Stretching zero-point energy of trichloro(vinyl)silane

Consider the 8 bonds of trichloro(vinyl)silane (SMILES C=C[Si](Cl)(Cl)Cl), leaving out all other motion: 1 and 2 are Si–Cl (2.066 Å, a = 1.52 Å⁻¹); 3 is C–Si (1.851 Å, a = 1.53 Å⁻¹); 4 is C–C (1.340 Å, a = 1.83 Å⁻¹); 5 is Si–Cl (2.066 Å, a = 1.52 Å⁻¹); 6 is C–H (1.098 Å, a = 1.93 Å⁻¹); 7 is C–H (1.095 Å, a = 1.92 Å⁻¹); 8 is C–H (1.095 Å, a = 1.91 Å⁻¹). With Δrᵢ a bond's extension and aᵢ its Morse parameter, let xᵢ = aᵢΔrᵢ ∈ ℝ, pᵢ = −i∂/∂xᵢ and yᵢ = 1 − exp(−xᵢ). Wilson's kinetic matrix and B3LYP/def2-SVP force constants, rounded and without couplings under 0.4%, give symmetric matrices g and f. In cm⁻¹, H = p·gp + y·fy, with

p·gp = 2.51(p₁² + p₂² + p₅²) + 4.7p₃² + 9.41p₄² + 67.5p₆² + 66.8p₇² + 66.1p₈² − 0.85p₁p₂ − 0.97(p₁p₃ + p₂p₃) − 0.9(p₁p₅ + p₂p₅) − 4.4p₃p₄ − p₃p₅ − 3.7p₃p₆ − 4.9p₄p₆ − 5.2(p₄p₇ + p₄p₈) − 4.6p₇p₈,
y·fy = 31900(y₁² + y₂²) + 34900y₃² + 73100y₄² + 31700y₅² + 36700y₆² + 37800y₇² + 38500y₈² + 3100y₁y₂ + 1700(y₁y₃ + y₂y₃) + 2800(y₁y₅ + y₂y₅) + 3900y₃y₄ + 2000y₃y₅ + 500y₃y₆ − 450y₃y₈ + 1000y₄y₆ + 1200y₄y₇ + 1400y₄y₈.

Bound its lowest eigenvalue E. All claims are about this model, not about experiment.

Bounds, including any figure marked "at least", are rounded outwards (lower ones down, upper ones up); within lower bounds, ε and d·η/2 are rounded up, and the bonds' energies down. The percentages below come from the printed numbers.

Uncoupled, each bond would be a Morse oscillator with energy √(gᵢᵢfᵢᵢ) − gᵢᵢ/4, in all 2·282.337 + 403.831 + 827.027 + 281.449 + 1557.053 + 1572.337 + 1578.734 = 6785.105. Since |2gᵢⱼpᵢpⱼ| ≤ ε(gᵢᵢpᵢ² + gⱼⱼpⱼ²) for ε = |gᵢⱼ|/√(gᵢᵢgⱼⱼ), and likewise for f, paying for the cross terms leaves the shares (0.508, 0.508, 0.135, 0.362, 0.494, 0.798, 0.861, 0.86) of the gᵢᵢ and (0.88, 0.88, 0.864, 0.925, 0.879, 0.983, 0.988, 0.979) of the fᵢᵢ. So E ≥ 2·188.87 + 138.16 + 479.07 + 185.56 + 1380.53 + 1451.21 + 1449.55 = 5461.82, and with one quantum in bond 3 the next level is at least 5737.19.

Completing a square with any vector field F(x) gives p·gp ≥ div F − F·g⁻¹F. Take F = N(y − η) for a matrix N with diagonal d, so that div F = Σdᵢ(1 − yᵢ), and put η = f⁻¹d/2. What remains is a quadratic form, and

E ≥ tr N − d·η/2 whenever f − Nᵀg⁻¹N ⪰ 0.

For N = diag(198.2, 198.2, 188, 532.3, 195, 1442.7, 1488.3, 1493.2) that matrix has the pivots 14000, 13400, 24300, 35000, 11500, 3000, 2890, 3.12, and E ≥ 5735.9 − 45.06. The choice N = √(gf) makes the matrix vanish. Its trace is half the sum of the harmonic frequencies 439.7, 596.9, 601.0, 761.1, 1643.5, 3134.3, 3153.7, 3239.3, which before their rounding is at least 6784.78. It has d = (277.12, 277.12, 385.57, 815.57, 275.95, 1572.31, 1587.49, 1593.65) and η = (0.00386, 0.00386, 0.00493, 0.00493, 0.00386, 0.0213, 0.0209, 0.0206), whose unrounded values give d·η/2 ≤ 54.38.

From above, take the product of exp(−bᵢ(1 − mᵢ)xᵢ + bᵢyᵢ), with b = (112.7, 112.7, 86.17, 88.14, 112.4, 23.32, 23.79, 24.13) and means ⟨y⟩ = m = (0.00393, 0.00393, 0.0052, 0.00502, 0.00394, 0.0213, 0.0209, 0.0207). Its energy is 3365.59 (kinetic) + 3365.67 (variances) + 54.65 (m·fm). Ritz's method multiplies it by polynomials in y. Each distance below is to the best opposite bound, 6730.40 or 6730.57, relative to the anharmonic correction 54.38.

method | bound | distance | time
N diagonal | ≥ 5690.84 | 1910% | 50 ms
N on bonds that meet (32 entries) | ≥ 6714.5 | 30% | 80 ms
N full (64 entries) | ≥ 6730.40 | 0.31% | 60 ms
degree 0 (1 function) | ≤ 6786.0 | 102% | 50 ms
degree 2 (45 functions) | ≤ 6734.1 | 6.8% | 60 ms
degree 4 (495 functions) | ≤ 6730.78 | 0.70% | 100 ms
degree 6 (3003 functions) | ≤ 6730.57 | 0.31% | 300 ms

Temple's inequality cannot start, since 5737.19 is 993 below the trial energy. So 6730.40 ≤ E ≤ 6730.57 for trichloro(vinyl)silane, and the uncoupled value is too high by at least 54.

Forcing some entries of N to zero, and maximizing its trace again, shows what the 5 kinds of pair with the largest |NᵢⱼNⱼᵢ| are worth; the loss is the fall in the lower bound. Couplings are relative to the geometric mean of the diagonal, and the correlation of the y's is the Ritz state's.

pairs | bonds | in g | in f | correlation | loss
(3,4) | C–Si, C–C | −0.331 | 0.039 | −0.183 | 170
(4,7) | C–C, C–H | −0.104 | 0.011 | −0.056 | 93
(4,8) | C–C, C–H | −0.104 | 0.013 | −0.057 | 92
(4,6) | C–C, C–H | −0.097 | 0.010 | −0.052 | 92
(3,6) | C–Si, C–H | −0.104 | 0.007 | −0.048 | 70

For other masses, recalculate the full N, and the Ritz value at degree 6 with b and m adapted to the new g. A deuteron on bond 6 makes g₆₆ = 36.37 and 6315.21 ≤ E ≤ 6315.39. A deuteron on bond 7 makes g₇₇ = 35.99 and 6312.77 ≤ E ≤ 6312.94. A deuteron on bond 8 makes g₈₈ = 35.61 and 6310.96 ≤ E ≤ 6311.13. In this model deuterium therefore prefers bond 8 (C–H), by at least 1.6 cm⁻¹.

Gaps and ratios use the printed bounds unless stated. Intermediate decimals and uncertified values are each rounded from full precision. The final lower bound is that of the full N, kept to eight decimals.